Lowest level of a quantum-well structure with 200 meV barriers

In this cross-section the outer rectangles reach to infinity. The inner columns are 6, 4 and 4 nm wide, and the inner rows, from the top, 6, 4 and 3 nm high.

  1   [2]   3    4    5
  6   [7]   8   [9]  10
 11  [12] [13] [14]  15
 16  [17]  18  [19] [20]
 21   22   23   24   25

Brackets mark the well material, with V = 0 and effective mass m = 0.1. Elsewhere V = 200 meV and m = 0.1. Bound the lowest level E of −∇·c∇ + V in the plane, where c = (38.1/m) meV·nm², and its binding energy below the continuum of the quantum wells. Where is the coarse lower bound's slack?

Bounds, including those on the binding energy, are rounded outwards (lower ones down, upper ones up). Gaps and binding energies come from the printed bounds.

In meV and nm, c = 381.0 throughout. Motion along any one column or row costs at least that line's one-dimensional lowest level ε.

line | well widths | ε ≥
column 1, 6, 11, 16, 21 | no well | 200
column 2, 7, 12, 17, 22 | unbounded | 0
column 3, 8, 13, 18, 23 | 4 nm | 77.2
column 4, 9, 14, 19, 24 | 13 nm | 15
column 5, 10, 15, 20, 25 | 3 nm | 101.9
row 1, 2, 3, 4, 5 | 6 nm | 47.6
row 6, 7, 8, 9, 10 | 6 nm and 4 nm | 47.4
row 11, 12, 13, 14, 15 | 14 nm | 13.3
row 16, 17, 18, 19, 20 | 6 nm and unbounded | 0
row 21, 22, 23, 24, 25 | no well | 200

The outermost lines put the continuum's edge between 47.6462 and 47.6463. With ε as the potential along the other axis, and c throughout, the adiabatic bound is E ≥ 36.9 by columns and 34.7 by rows. Hard walls around a 6 nm strip give E ≤ 381.0×π²/36 ≤ 104.5, too high to show binding.

Hersch's method gives each shared border its own number p, and adds p∫ψ² over that border to the energy on one side and −p∫ψ² on the other, which changes nothing in total. Each rectangle then separates into intervals with these Robin coefficients at their ends (c∂ψ/∂n + pψ = 0), and E is at least the lowest rectangle's level. The table gives each interval's two coefficients and its ground state, with rounded constants and coordinates measured within the rectangle, and adds up the exact levels, each rounded down.

rectangle | x ends: ground state | y ends: ground state | level ≥
1 | (open, −241): exp(0.633x) | (−20, open): exp(−0.0525y) | 200 − 152.5 − 1.1 = 46.4
2 | (241, 240): sin(0.353x + 0.51) | (−20, open): exp(−0.0525y) | 47.5 − 1.1 = 46.4
3 | (−240, 155): cosh(0.632(4−x) + 0.77) | (−11, open): exp(−0.0289y) | 200 − 152.1 − 0.4 = 47.5
4 | (−155, 107): cosh(0.413(4−x) + 0.83) | (−183, open): exp(−0.480y) | 200 − 64.9 − 87.9 = 47.2
5 | (−107, open): exp(−0.281x) | (−216, open): exp(−0.567y) | 200 − 30.1 − 122.5 = 47.4
6 | (open, −246): exp(0.646x) | (18, 20): cos(0.126y − 0.36) | 200 − 158.9 + 6.0 = 47.1
7 | (246, 194): sin(0.343x + 0.49) | (−7, 20): cos(0.0665y + 0.27) | 44.8 + 1.6 = 46.4
8 | (−194, −79): cosh(0.540(4−x) − 0.40) | (−123, 11): cosh(0.333(6−y) + 0.087) | 200 − 111.3 − 42.3 = 46.4
9 | (79, 251): sin(0.384(4−x) + 0.53) | (−70, 183): sinh(0.158(6−y) + 0.34) | 56.2 − 9.5 = 46.7
10 | (−251, open): exp(−0.659x) | (−12, 216): sin(0.182(6−y) + 0.31) | 200 − 165.4 + 12.5 = 47.1
11 | (open, −246): exp(0.646x) | (54, −18): cos(0.122y − 0.86) | 200 − 158.9 + 5.7 = 46.8
12 | (246, 60): sin(0.279x + 0.41) | (75, 7): cos(0.210y − 0.75) | 29.7 + 16.8 = 46.5
13 | (−60, 35): cosh(0.184(4−x) + 0.55) | (188, 123): cos(0.395y − 0.90) | −12.9 + 59.4 = 46.5
14 | (−35, 218): sin(0.201(4−x) + 0.34) | (70, 70): cos(0.286y − 0.57) | 15.4 + 31.1 = 46.5
15 | (−218, open): exp(−0.572x) | (−86, 12): cosh(0.271(4−y) + 0.12) | 200 − 124.8 − 28.0 = 47.2
16 | (open, −250): exp(0.656x) | (175, −54): sin(0.175y + 0.36) | 200 − 164.1 + 11.7 = 47.6
17 | (250, 126): sin(0.320x + 0.45) | (267, −75): sin(0.141y + 0.20) | 38.9 + 7.5 = 46.4
18 | (−126, −58): cosh(0.398(4−x) − 0.40) | (192, −188): sinh(0.493y + 2.3) | 200 − 60.5 − 92.6 = 46.9
19 | (58, 114): cos(0.308x − 0.46) | (262, −70): sin(0.166y + 0.24) | 36.0 + 10.4 = 46.4
20 | (−114, open): exp(−0.299x) | (232, 86): cos(0.460y − 0.92) | −34.2 + 80.6 = 46.4
21 | (open, −166): exp(0.436x) | (open, −175): exp(0.459y) | 200 − 72.4 − 80.4 = 47.2
22 | (166, 120): cos(0.298x − 0.97) | (open, −267): exp(0.701y) | 200 + 33.7 − 187.2 = 46.5
23 | (−120, −55): cosh(0.385(4−x) − 0.39) | (open, −192): exp(0.504y) | 200 − 56.7 − 96.8 = 46.5
24 | (55, 68): cos(0.269x − 0.49) | (open, −262): exp(0.688y) | 200 + 27.6 − 180.2 = 47.4
25 | (−68, open): exp(−0.178x) | (open, −232): exp(0.609y) | 200 − 12.2 − 141.3 = 46.5

Hence E ≥ 46.4, set by rectangles 1, 2, 7, 8, 17, 19 and 20. Subdividing tightens this. Each row below uses the optimal p on its grid for the lower bound, and Rayleigh–Ritz with piecewise biquadratic functions for the upper one. Those end in exponential tails.

parts per inner side | per open side | numbers p | lower | upper | gap/binding | time
1 | 1 | 40 | 46.59 | 47.51 | 179% | 8 ms
2 | 2 | 180 | 46.92 | 47.21 | 56% | 20 ms
4 | 4 | 760 | 47.074 | 47.144 | 14% | 60 ms
8 | 8 | 3120 | 47.117 | 47.134 | 3.3% | 0.4 s
16 | 17 | 13284 | 47.1282 | 47.1322 | 0.78% | 2.1 s

It binds by 0.5140 to 0.5181 meV (the table divides by the first), where the adiabatic bound allows 10.8 and the certificate 1.3.

With undivided rectangles, the best p makes all 25 levels equal, and their Lagrange multipliers act as probabilities. On the best trial state the 25 inequalities have a total slack of 47.1322 − 46.59 ≈ 0.54. The shares, uncertified, are:

rectangle | multiplier | trial probability | slack
2 | 32.5% | 42.5% | 7.7%
7 | 26.2% | 22.8% | 18.7%
12 | 17.6% | 15.0% | 16.1%
13 | 7.2% | 5.0% | 7.3%
17 | 4.1% | 3.4% | 2.6%
8 | 2.2% | 2.0% | 30.5%
3 | 1.5% | 1.9% | 1.2%
1 | 1.5% | 1.9% | 0.4%
14 | 2.4% | 1.6% | 2.8%
6 | 1.0% | 0.9% | 0.1%
9 | 1.0% | 0.8% | 2.3%
18 | 0.8% | 0.7% | 3.0%
19 | 0.7% | 0.4% | 2.3%
15 | 0.1% | 0.1% | 1.1%
20 | 0.2% | 0.1% | 0.6%
4 | <0.1% | <0.1% | 2.2%
the other nine together | 1.0% | 0.9% | 1.1%